The order of the low levels of OBe¹⁰⁺ at R = 1.25 bohr

Two electrons move in the continuum around fixed nuclei: O and Be are a distance R apart, where R = 1.25. In atomic units Ĥ = h₁ + h₂ + 1/r₁₂, with h = −∇²/2 − 8/r_O − 4/r_Be. Energies omit the nuclear repulsion, 32/1.25 = 25.6. The point group is C∞v, of whose rotations about the z axis only multiples of 45° are used to sort the states. Levels are numbered 1¹Σ⁺, 2¹Σ⁺, … in each sector. How much of their order can be proved?

Bounds are rounded outwards (lower ones down, upper ones up). Gaps come from the printed numbers.

The states of h below −4.7 are counted by the eigenvalues above 1 of its Birman–Schwinger kernel. Expanding that in 1300 Sturmians, with a bound on the rest, shows that eigenvalue number 19 is at most 0.961, so there are only 18: 8×σ + 4×π + δ. Gaussian orbitals |i⟩ approximate those, and π + 3×σ more allow for correlation. Bounds on their residuals prove h ≥ Σ eᵢ|i⟩⟨i| − 4.7(1 − P), where P projects on all 23. These are the main ones used below, with their radius about the centre of charge, their mean inverse distance from each kind of centre (which shows where they sit) and their e:

orbital | √⟨r²⟩ | ⟨1/r_O⟩ | ⟨1/r_Be⟩ | e
1σ | 0.467 | 8.00 | 0.80 | −35.207
2σ | 0.829 | 0.99 | 3.58 | −14.769
3σ | 0.697 | 1.90 | 1.76 | −11.419
1π | 0.753 | 2.00 | 0.81 | −11.108
4σ | 0.99 | 2.07 | 0.62 | −10.450
2π | 1.1 | 0.99 | 1.22 | −7.476
5σ | 1.4 | 0.82 | 1.03 | −6.622
1δ | 1.2 | 0.97 | 0.72 | −6.182

Without repulsion a configuration has its bare energy, the sum of its e. A state with an electron outside P is only known to lie above −35.207 − 4.7 = −39.907, a ceiling on every bound from these orbitals. Bazley's projection restores part of the repulsion: by Cauchy–Schwarz, 1/r₁₂ is at least the operator that is (Q r₁₂ Q)⁻¹ on a set Q of configurations and 0 elsewhere, so that replacement lowers every level. Here Q holds all 529 products, and the true Ĥ in the same space gives upper bounds (8.8 s). Each gap is relative to the level's distance below the one-electron ion at −35.204.

level | leading configuration (uncertified) | its bare energy | lower | upper | gap
1¹Σ⁺ | (1σ)² over 99% | −35.207 − 35.207 = −70.414 | −66.088 | −65.546 | 1.8%
1³Σ⁺ | 1σ 2σ 99% | −35.207 − 14.769 = −49.976 | −49.060 | −49.036 | 0.17%
2¹Σ⁺ | 1σ 2σ 99% | −35.207 − 14.769 = −49.976 | −49.045 | −49.016 | 0.21%
2³Σ⁺ | 1σ 3σ 97% | −35.207 − 11.419 = −46.626 | −45.117 | −45.063 | 0.55%
3¹Σ⁺ | 1σ 3σ 96% | −35.207 − 11.419 = −46.626 | −44.929 | −44.788 | 1.5%
1³Π | 1σ 1π 98% | −35.207 − 11.108 = −46.315 | −44.633 | −44.568 | 0.69%
1¹Π | 1σ 1π 97% | −35.207 − 11.108 = −46.315 | −44.496 | −44.366 | 1.4%
3³Σ⁺ | 1σ 4σ 97% | −35.207 − 10.450 = −45.657 | −44.062 | −44.007 | 0.62%
4¹Σ⁺ | 1σ 4σ 97% | −35.207 − 10.450 = −45.657 | −43.875 | −43.734 | 1.7%
2³Π | 1σ 2π 98% | −35.207 − 7.476 = −42.683 | −41.785 | −41.713 | 1.1%
2¹Π | 1σ 2π 97% | −35.207 − 7.476 = −42.683 | −41.758 | −41.665 | 1.4%
4³Σ⁺ | 1σ 5σ 97% | −35.207 − 6.622 = −41.829 | −41.128 | −41.068 | 1.0%
5¹Σ⁺ | 1σ 5σ 96% | −35.207 − 6.622 = −41.829 | −41.114 | −41.046 | 1.2%
1³Δ | 1σ 1δ over 99% | −35.207 − 6.182 = −41.389 | −40.548 | −40.413 | 2.6%
1¹Δ | 1σ 1δ over 99% | −35.207 − 6.182 = −41.389 | −40.548 | −40.408 | 2.7%

The same calculation puts every other level at −40.042 or above, so exactly 5·1 + 3·2 + 4·3 + 3·6 = 41 states lie lower, counting each level's spin and spatial degeneracy. The proved order is 1¹Σ⁺ < {1³Σ⁺, 2¹Σ⁺} < 2³Σ⁺ < 3¹Σ⁺ < 1³Π < 1¹Π < 3³Σ⁺ < 4¹Σ⁺ < {2³Π, 2¹Π} < {4³Σ⁺, 5¹Σ⁺} < {1³Δ, 1¹Δ}, with overlapping enclosures in braces.

Separate Temple–Lehmann bounds with correlated Gaussians narrow 1¹Σ⁺ to [−65.5658909, −65.5658716], 1³Σ⁺ to [−49.038819, −49.038499] and 1³Π to [−44.58324, −44.57911].

Where one configuration makes up at least half of both a triplet and a singlet of the same symmetry, the best of these enclosures test Hund's rule. The means are those of the pure configuration in each spin:

configuration | levels | ⟨r₁₂⟩ | ⟨1/r₁₂⟩ | singlet − triplet | lower level
1σ 2σ | 1³Σ⁺, 2¹Σ⁺ | 1.17, 1.16 | 0.955, 0.992 | [−0.006501, 0.022819] | undecided
1σ 3σ | 2³Σ⁺, 3¹Σ⁺ | 0.811, 0.787 | 1.59, 1.89 | [0.134, 0.329] | triplet
1σ 1π | 1³Π, 1¹Π | 0.671, 0.637 | 1.81, 2.08 | [0.08311, 0.21724] | triplet
1σ 4σ | 3³Σ⁺, 4¹Σ⁺ | 0.717, 0.695 | 1.67, 2.01 | [0.132, 0.328] | triplet
1σ 2π | 2³Π, 2¹Π | 1.25, 1.24 | 0.964, 1.01 | [−0.045, 0.120] | undecided
1σ 5σ | 4³Σ⁺, 5¹Σ⁺ | 1.52, 1.52 | 0.782, 0.807 | [−0.046, 0.082] | undecided
1σ 1δ | 1³Δ, 1¹Δ | 1.19, 1.19 | 0.972, 0.977 | [−0.135, 0.140] | undecided